A Delsarte–Yudin test of 15 mutually unbiased bases in dimension 16 as a ground state of exp(−r²) on ℂP¹⁵

N = 240 pure states of a system with 16 levels act as classical particles. Unit vectors x and y have the distance r = √(1 − |⟨x,y⟩|²). The energy E sums exp(−r²) over all 28680 pairs, and E₀ is its minimum. The candidate is 15 of the 17 mutually unbiased bases that are known to exist here.

Bounds are rounded outwards (lower ones down, upper ones up). Unlike other decimals, differences from a bound (also as percentages) use its printed value.

A vector is orthogonal to the 15 others of its basis, and has squared overlap 1/16 with the 224 in other bases.

With t = |⟨x,y⟩|², a pair has f(t) = exp(t − 1). The zonal polynomials of ℂP¹⁵ are P₁ = (16t − 1)/15, P₂ = (153t² − 34t + 1)/120, P₃ = (1140t³ − 513t² + 54t − 1)/680, … Decimals are calculated from unrounded values, and then rounded.
t | partners n | f | P₁ | P₂ | P₃
0 | 15 | 0.367879441 | −1/15 | 1/120 | −1/680
1/16 | 224 | 0.391605627 | 0 | −9/2048 | 133/139264
So E/N = ½ Σ n f = 46.618926. The candidate's structure factors S_k = 1 + Σ n P_k are S₁ = 0, S₂ = 9/64, S₃ = 5187/4352, so it's a 1-design. Any configuration's S_k are sums of squares, and for h = Σ c_k P_k,
2E/N = 240c₀ − h(1) + Σ n (f − h) + Σ_(k≥1) c_k S_k.
A bound needs h ≤ f and c₁, c₂, … ≥ 0.

Interpolating f at its own 0, 1/16, 1/16 gives Newton coefficients 0.367879441, 0.379618968, 0.191786537, and h = 0.392266656 + 0.384610819 P₁ + 0.150420814 P₂. It proves E₀/N ≥ 46.60834, and misses the candidate by (c₂S₂)/2 ≈ 0.0106.

With S₁ = 0 the 239 partners have the mean t = 14/239, so Jensen's inequality suggests a tangent nearby. At t = 1/17, f = 0.390168543 and f′ = 0.390168543, so the tangent is h = 0.391602987 + 0.365783009 P₁. The slack f − h = (t − 1/17)² f⁽²⁾(ξ)/2 is nonnegative, like every derivative of f. Hence E₀/N ≥ (240c₀ − h(1))/2 ≈ (240 × 0.391602987 − 0.757385996)/2, and
46.61366 ≤ E₀/N ≤ 46.61893.

These bounds differ by 0.00527, which is 2.0% of the 0.261 saved over random positions. Of the slack, 94.4% comes from t = 0 and 5.6% from t = 1/16.